An entropy bound for a polygonal well

(a) A particle in the plane has H = −∇² + N (ħ²/2m = 1), where N = max[−3x − 3y, 3x, 2y − 2x, 2y − 3x]. Enclose its lowest energy E₀.
(b) As in (a), with N = max[−3x − 3y, 4x, 2y − 2x, 2y − 3x].
(c) As in (a), with N = max[−3x − 3y, 6x, 2y − 2x, 2y − 3x].

Bounds are rounded outwards (lower ones down, upper ones up). Percentage gaps come from the rounded numbers as printed.

(a) Cut the polygon N ≤ 1 into triangles from the origin. The polygon's sides are
  −3x − 3y = 1 from (−1/3, 0) to (1/3, −2/3): area 1/9, |∇N|² = 18
  3x = 1 from (1/3, −2/3) to (1/3, 5/6): area 1/4, |∇N|² = 9
  2y − 2x = 1 from (1/3, 5/6) to (0, 1/2): area 1/12, |∇N|² = 8
  2y − 3x = 1 from (0, 1/2) to (−1/3, 0): area 1/12, |∇N|² = 13
So its area is A = 1/9 + 1/4 + 1/12 + 1/12 = 19/36, and |∇N|² has the mean μ = (2 + 9/4 + 2/3 + 13/12)/(19/36) = 216/19.

The logarithmic Sobolev inequality and Gibbs's principle give βE₀ ≥ 2 + ln(πβ/Z) for every β > 0, where Z = ∫exp(−βN) = 2A/β². The best β makes the right side 3. The logarithmic Sobolev bound is E₀ ≥ 3(π/(2eA))^(1/3) = 3(18π/(19e))^(1/3) > 3.09.

The state exp(−aN²/2) has the energy μa + √(π/(4a)). The best width of the trial state gives E₀ ≤ 3(πμ/16)^(1/3) = 3(27π/38)^(1/3) < 3.93.

So 3.09 ≤ E₀ ≤ 3.93, a gap of 21% of the upper bound. A grid gives about 3.34 (uncertified).

(b) The polygon's sides are
  −3x − 3y = 1 from (−1/3, 0) to (1/4, −7/12): area 7/72, |∇N|² = 18
  4x = 1 from (1/4, −7/12) to (1/4, 3/4): area 1/6, |∇N|² = 16
  2y − 2x = 1 from (1/4, 3/4) to (0, 1/2): area 1/16, |∇N|² = 8
  2y − 3x = 1 from (0, 1/2) to (−1/3, 0): area 1/12, |∇N|² = 13
So its area is A = 7/72 + 1/6 + 1/16 + 1/12 = 59/144, and |∇N|² has the mean μ = (7/4 + 8/3 + 1/2 + 13/12)/(59/144) = 864/59.

The logarithmic Sobolev bound is E₀ ≥ 3(π/(2eA))^(1/3) = 3(72π/(59e))^(1/3) > 3.36.

The best width of the trial state gives E₀ ≤ 3(πμ/16)^(1/3) = 3(54π/59)^(1/3) < 4.27.

So 3.36 ≤ E₀ ≤ 4.27, a gap of 21% of the upper bound. A grid gives about 3.63 (uncertified).

(c) The polygon's sides are
  −3x − 3y = 1 from (−1/3, 0) to (1/6, −1/2): area 1/12, |∇N|² = 18
  6x = 1 from (1/6, −1/2) to (1/6, 2/3): area 7/72, |∇N|² = 36
  2y − 2x = 1 from (1/6, 2/3) to (0, 1/2): area 1/24, |∇N|² = 8
  2y − 3x = 1 from (0, 1/2) to (−1/3, 0): area 1/12, |∇N|² = 13
So its area is A = 1/12 + 7/72 + 1/24 + 1/12 = 11/36, and |∇N|² has the mean μ = (3/2 + 7/2 + 1/3 + 13/12)/(11/36) = 21.

The logarithmic Sobolev bound is E₀ ≥ 3(π/(2eA))^(1/3) = 3(18π/(11e))^(1/3) > 3.70.

The best width of the trial state gives E₀ ≤ 3(πμ/16)^(1/3) = 3(21π/16)^(1/3) < 4.82.

So 3.70 ≤ E₀ ≤ 4.82, a gap of 23% of the upper bound. A grid gives about 4.03 (uncertified).